Weighted cluster bounds for the Kondo–Heisenberg model on the triangular necklace at n = 1

Spin-½ electrons move on an infinite one-dimensional lattice with sites A, B and C in each cell. Each site i also has a localized spin ½, labelled i′. Each cell's bonds, with the far end's cell offset in brackets, are of three types:
  α (in triangles): A–B, A–C
  β (in triangles): B–C
  γ (backbone): A–A(1)
Coordination numbers are 4 for A, and 2 for B and C.

  H = Σ_bonds [−t T_ij + J′ S_i′·S_j′] + Σ_sites J_K S_i·S_i′,

with T_ij = Σ_σ (c†_iσ c_jσ + h.c.), n_i = n_i↑ + n_i↓ and S_i the spin at i. Here t = 1, J′ = 0.2 and J_K = −2. There is n = 1 electron per site, and e is the ground-state energy per site. How well do clusters of 2 to 5 sites bound e from below?

Bounds are rounded outwards (lower ones down, upper ones up), and levels are rounded down unless marked “about”. Unless stated otherwise, gaps and percentages come from the printed numbers.

Single bonds. Sharing each site's terms equally among its bonds writes H as a sum of two-site operators h.
  α, 2 per cell (1 = A, 2 = B): h = −T_12 + 0.2 S_1′·S_2′ − 0.5 S_1·S_1′ − S_2·S_2′. With N = 0 to 4 electrons the lowest levels are −0.15, −1.2059, −2.2211, −1.2059 and −0.15.
  β, 1 per cell (1 = B, 2 = C): h = −T_12 + 0.2 S_1′·S_2′ − (S_1·S_1′ + S_2·S_2′). The levels are −0.15, 0.2 − 0.1√201 ≥ −1.2178, −2.2663, 0.2 − 0.1√201 ≥ −1.2178 and −0.15.
  γ, 1 per cell (1 = A, 2 = A): h = −T_12 + 0.2 S_1′·S_2′ − 0.5(S_1·S_1′ + S_2·S_2′). The levels are −0.15, 0.075 − 0.05√619 ≥ −1.1690, −2.1846, 0.075 − 0.05√619 ≥ −1.1690 and −0.15.
The minima add, so e ≥ [2 × (−2.2211) − 2.2663 − 2.1846]/3 ≥ −2.9644.

Upper bounds come from trial states. Uncorrelated sites, filled at random so as to minimize just the on-site terms, have energy −0.5. A Fermi sea among frozen local spins (hardly any net spin) gives e ≤ −1.4804. Matrix-product states of bond dimension 16, 40 and 100 give e ≤ −1.4644, −1.5395 and −1.5530. A gap is the distance from a lower bound to −1.5530, relative to the energy −0.5 + 1.5530 = 1.0530 gained over the uncorrelated sites.

Anderson's clusters. Averaging a ground state over the lattice's symmetries keeps its energy and gives equivalent terms equal means. The equivalent sites are B ~ C. So if a cluster operator h has the same total coefficient, for each type of term, as one cell of H − μ Σ n_i, then 3e − 3μ = ⟨h⟩, which is at least the lowest level λ of h over all sectors of particle number and Sᶻ. Each bound has its own best μ, and a cluster's means refer to a mixture of the lowest states of h with the right density. Several clusters (I, II, …) may share h, and then their λ add. In equal sharing, each of them counts once for every symmetric copy that it has per cell. The table gives the lower bound on e when each total is shared equally, and when the shares are optimized. Sites are named by position, so B1 is site B of cell 1.
row | sites | shape | bonds | largest sector | equal weights | optimized | gap | seconds
(a) | A0 B0 C0; A0 B0 A1 | triangle; path | 2α 1β; 1α 1γ | 56 | −2.1952 | −1.8739 | 30% | 0.3
(b) | A0 B0 C0 A1 | triangle, one dangling site | 2α 1β 1γ | 346 | −1.8378 | −1.8130 | 25% | 0.2
(c) | A0 B0 C0 A1 B1 | triangle, two dangling sites | 3α 1β 1γ | 2252 | −1.9083 | −1.7893 | 22% | 2
(d) | A0 A1 B1 C1 A2 | triangle, two dangling sites | 2α 1β 2γ | 2252 | −1.7151 | −1.6360 | 7.9% | 1
With equal weights (c) loses to some smaller cluster.

Number the sites as listed, from 1. Row (a) has bonds α 12 13, β 23 in I and α 12, γ 13 in II. Its optimized weights, at μ = 0.67, round to
  h on I = −1.51(T_12 + T_13)/2 − T_23 − 0.03 S_1·S_1′ − 4.01(S_2·S_2′ + S_3·S_3′)/2 + 0.33(S_1′·S_2′ + S_1′·S_3′)/2 + 0.2 S_2′·S_3′ − 0.54 n_1 − 1.35(n_2 + n_3)/2.
  h on II = −0.49 T_12 − T_13 − 1.76 S_1·S_1′ − 0.21 S_3·S_3′ + 0.01 S_2·S_2′ + 0.07 S_1′·S_2′ + 0.2 S_1′·S_3′ − 0.07 n_1 − 0.06 n_3 + 0.01 n_2.
With 0, 1, 2, … electrons the lowest levels are about −0.15, −2.79, −5.027, −5.025, −5.022, −4.70, −3.93 on I; −0.16, −1.53, −2.602, −2.608, −2.609, −1.65, −0.40 on II. The proved minima give e ≥ [−5.0274 − 2.6086 + 0.67 × 3]/3 ≥ −1.8754. A separate certificate, not shown, has less rounded coefficients, and its own minima over all particle numbers give −1.8739.

Row (b) has bonds α 12 13, β 23, γ 14. Its optimized weights, at μ = 0.93, round to
  h = −2(T_12 + T_13)/2 − T_23 − T_14 − 1.83 S_1·S_1′ − 0.17 S_4·S_4′ − 4(S_2·S_2′ + S_3·S_3′)/2 + 0.4(S_1′·S_2′ + S_1′·S_3′)/2 + 0.2 S_2′·S_3′ + 0.2 S_1′·S_4′ − 0.77 n_1 − 0.16 n_4 − 1.86(n_2 + n_3)/2.
The levels are about −0.30, −3.52, −6.55, −7.42, −8.229, −8.229, −7.85, −6.98, −5.88. The proved minimum gives e ≥ [−8.2291 + 0.93 × 3]/3 ≥ −1.8131. A separate certificate with less rounded coefficients gives −1.8130.

Row (c) has bonds α 12 13 45, β 23, γ 14. Its optimized weights, at μ = 0.93, round to
  h = −1.76(T_12 + T_13)/2 − 0.24 T_45 − T_23 − T_14 − 1.33 S_1·S_1′ − 0.67 S_4·S_4′ − 4(S_2·S_2′ + S_3·S_3′)/2 + 0.4(S_1′·S_2′ + S_1′·S_3′)/2 + 0.2 S_2′·S_3′ + 0.2 S_1′·S_4′ − 0.7 n_1 − 0.23 n_4 − 1.87(n_2 + n_3)/2 + 0.01 n_5.
The levels are about −0.30, −3.33, −6.19, −7.19, −8.161, −8.163, −8.151, −8.127, −7.74, −6.84, −5.88. The proved minimum gives e ≥ [−8.1628 + 0.93 × 3]/3 ≥ −1.7910. A separate certificate with less rounded coefficients gives −1.7893.

Row (d) has bonds α 23 24, β 34, γ 12 25. In its certificate, at μ = 0.84, h is the sum over rows of the coefficient times the average of the operators.
operators | equal share | mean at equal shares (uncertified) | optimized coefficient, rounded
S_i·S_i′ on A, total −2:
  S_1·S_1′, S_5·S_5′ | 2/3 | 0.08 | −0.04
  S_2·S_2′ | 1/3 | 0.05 | −1.96
n_i on A, total −0.84:
  n_1, n_5 | 2/3 | 1.56 | 0
  n_2 | 1/3 | 0.82 | −0.84
The terms that leave no choice add −2(T_23 + T_24)/2 − T_34 − (T_12 + T_25)/2 − 4(S_3·S_3′ + S_4·S_4′)/2 + 0.4(S_2′·S_3′ + S_2′·S_4′)/2 + 0.2 S_3′·S_4′ + 0.2(S_1′·S_2′ + S_2′·S_5′)/2 − 1.68(n_3 + n_4)/2.
The levels are about −0.25, −3.43, −6.32, −6.97, −7.426, −7.429, −7.426, −7.37, −6.89, −6.26, −5.29. The proved minimum gives e ≥ [−7.4291 + 0.84 × 3]/3 ≥ −1.6364. A separate certificate with less rounded coefficients gives −1.6360. Equal weights let ⟨n_1⟩ exceed ⟨n_2⟩ by 0.74, and the optimum brings both to about 1.18.

Reweighting (d) gains 0.0791, or 49% of its gap at equal weights. By the unrounded bounds of separate runs, reweighting only n_i gives 70% of that gain and only S_i·S_i′ gives 3%.

The gap 0.0830 of (d) splits among the terms of H by the difference of their uncertified means:
term | coefficient per site | mean in the bound | in the best trial state | part of the gap
T_ij on α bonds | −2/3 | 0.607 | 0.557 | 0.033
T_ij on β bonds | −1/3 | 1.576 | 1.620 | −0.015
T_ij on γ bonds | −1/3 | 1.187 | 0.984 | 0.068
S_i·S_i′ on A | −2/3 | 0.094 | 0.105 | −0.007
S_i·S_i′ on B and C | −4/3 | 0.129 | 0.130 | −0.001
S_i′·S_j′ on α bonds | 2/15 | −0.003 | −0.001 | 0.0003
S_i′·S_j′ on β bonds | 1/15 | −0.655 | −0.659 | −0.0003
S_i′·S_j′ on γ bonds | 1/15 | −0.473 | −0.393 | 0.005

Result: −1.6360 ≤ e ≤ −1.5530, a gap of 7.9%. The lower bound comes from the separate certificate for row (d). The best mean-field energy found, −1.4804, is too high by 0.0726 to 0.1556.